Bounds on the magnetization curve of the spin-1/2 Heisenberg antiferromagnet on the stacked trellis lattice, J = (1, 3/4, 1/2, 1)

Spins 1/2 sit on the infinite stacked trellis lattice (identical layers directly above each other). Its 3D cell has two sites (A1, A2), and A1(1,0,0) is A1 shifted by (1,0,0) cells. Each cell's seven bonds form four symmetry classes:
class 1, J₁ = 1: A1–A1(1,0,0), A2–A2(1,0,0) (in a layer, making chains)
class 2, J₂ = 3/4: A1–A2, A1–A2(1,0,0) (in a layer, making chains)
class 3, J₃ = 1/2: A1–A2(0,1,0) (in a layer, making dimers)
class 4, J₄ = 1: A1–A1(0,0,1), A2–A2(0,0,1) (between layers, making chains)
H = Σ J Sᵢ·Sⱼ − h Σ Sᶻᵢ counts each bond once, with ħ = 1. Bound the ground-state energy per site e at every h ≥ 0, and the field h* at which all spins become polarized.

Decimal bounds and ranges are rounded outwards (lower ends down, upper ends up), the cone's coefficient of sin²θ up and its highest h down. Gaps and the trial energy's size come from the rounded bounds.

Let c₁, c₂, c₃, c₄ be the mean of ⟨S·S⟩ over each class, and m that of ⟨Sᶻ⟩. Then e = c₁ + (3/4)c₂ + (1/4)c₃ + c₄ − hm. A piece with total spin T has Tᶻ ≤ T, so any rising line under its levels, plotted against T, is an operator inequality in Tᶻ. Averaged over the piece's symmetry copies, it holds for these means in any state. S₁, S₂, … are a piece's spins as listed, and a sum of spins shares its letter with its quantum number.

The bond A1–A1(1,0,0) has levels −3/4, 1/4 at T = 0, 1, so c₁ ≥ max[−3/4, 2m − 3/4].
The bond A1–A2 likewise gives c₂ ≥ max[−3/4, 2m − 3/4].
The bond A1–A2(0,1,0) likewise gives c₃ ≥ max[−3/4, 2m − 3/4].
The bond A1–A1(0,0,1) likewise gives c₄ ≥ max[−3/4, 2m − 3/4].
(a) On the triangle {A1, A2, A2(1,0,0)}, T = S₁+S₂+S₃ gives S₁·S₂ + S₁·S₃ + S₂·S₃ = (1/2)T(T+1) − 9/8. Its lowest level for each T is −3/4, 3/4 at T = 1/2, 3/2, and Tᶻ averages to 3m. So
  c₁ + 2c₂ ≥ max[−3/4, (9/2)m − 3/2].
(b) On the five-arm star {A1, A1(1,0,0), A1(−1,0,0), A1(0,0,1), A1(0,0,−1), A2(0,1,0)}, K = S₂+…+S₆ and T = S₁+K give S₁·K = (1/2)T(T+1) − (1/2)K(K+1) − 3/8. Its lowest level for each T is −3/4, −5/4, −7/4, 5/4 at T = 0, 1, 2, 3, and Tᶻ averages to 6m. So
  2c₁ + c₃ + 2c₄ ≥ max[−7/4, 18m − 31/4].

Minimizing e under these, with c₁ ≤ 1/4, c₂ ≤ 1/4, c₃ ≤ 1/4, c₄ ≤ 1/4 and |m| ≤ 1/2, gives a broken line:
h | optimal c₁, c₂, c₃, c₄ | optimal m | e ≥
0 to 3/4 | −1/4, −1/4, 1/4, −3/4 | 0 | −9/8
3/4 to 5/4 | −1/2, −1/8, 1/4, −1/2 | 1/8 | −33/32 − (1/8)h
5/4 to 47/16 | −5/12, −1/6, −1/12, −5/12 | 1/6 | −47/48 − (1/6)h
47/16 to 87/16 | −7/20, −1/8, −7/20, −7/20 | 1/5 | −141/160 − (1/5)h
above 87/16 | 1/4, 1/4, 1/4, 1/4 | 1/2 | 3/4 − (1/2)h
As e is concave in h, and its slope is at least −1/2, only the corners need proof, each by a positive combination of the inequalities:
  h = 0: e = (1/16)(−c₃) + (3/8)c₄ + (3/8)(c₁ + 2c₂) + (5/16)(2c₁ + c₃ + 2c₄) ≥ −1/64 − 9/32 − 9/32 − 35/64 = −9/8
  h = 3/4: e = (1/16)(−c₃) + (3/8)(c₄ − 2m) + (3/8)(c₁ + 2c₂) + (5/16)(2c₁ + c₃ + 2c₄) ≥ −1/64 − 9/32 − 9/32 − 35/64 = −9/8
  h = 5/4: e = (1/8)(c₁ − 2m) + (1/2)(c₄ − 2m) + (3/8)(c₁ + 2c₂) + (1/4)(2c₁ + c₃ + 2c₄) ≥ −3/32 − 3/8 − 9/32 − 7/16 = −19/16
  h = 47/16: e = (1/8)(c₁ − 2m) + (1/2)(c₄ − 2m) + (3/16)(2c₁ + 4c₂ − 9m) + (1/4)(2c₁ + c₃ + 2c₄) ≥ −3/32 − 3/8 − 9/16 − 7/16 = −47/32
  h = 87/16: e = (5/8)(c₁ − 2m) + (1/4)(c₃ − 2m) + (c₄ − 2m) + (3/16)(2c₁ + 4c₂ − 9m) ≥ −15/32 − 3/16 − 3/4 − 9/16 = −63/32

Trial states give upper bounds. In the cone state the spins have azimuth 0° at A1, 90° at A2, advancing by 165°, 90° and 180° per cell along the axes, and one polar angle θ. So e ≤ −0.5782 sin²θ + (3/4) cos²θ − (1/2)h cos θ, which is least at cos θ ≈ 0.1882 h, up to 1.
State 1 has all spins up: c₁ = 1/4, c₂ = 1/4, c₃ = 1/4, c₄ = 1/4 and m = 1/2, so e ≤ 3/4 − (1/2)h.

The pieces are added one at a time below. Gaps are relative to 0.578, the size of the trial energy at h = 0. The last column is what the inequalities allow once e is at most the trial energy, before that is rounded.
h | e ≥ from bonds | with (a) | with (b) | e ≤ | gap | m over its saturated value
0 | −2.250 | −1.688 | −1.125 | −0.578 (cone) | 95% | ≤ 0.52
1 | −2.250 | −1.688 | −1.157 | −0.625 (cone) | 92% | ≤ 0.61
2 | −2.250 | −1.688 | −1.313 | −0.766 (cone) | 95% | ≤ 0.70
3 | −2.250 | −1.688 | −1.482 | −1.001 (cone) | 83% | ≤ 0.80
4 | −2.250 | −1.730 | −1.682 | −1.331 (cone) | 61% | 0.12 to 0.89
5 | −2.250 | −1.896 | −1.882 | −1.754 (cone) | 22% | 0.30 to 0.98

Above h = 87/16 the lower bound equals the polarized state's energy, so h* ≤ 87/16. The cone is lower than that state up to h = 5.312. So 5.312 ≤ h* ≤ 5.438.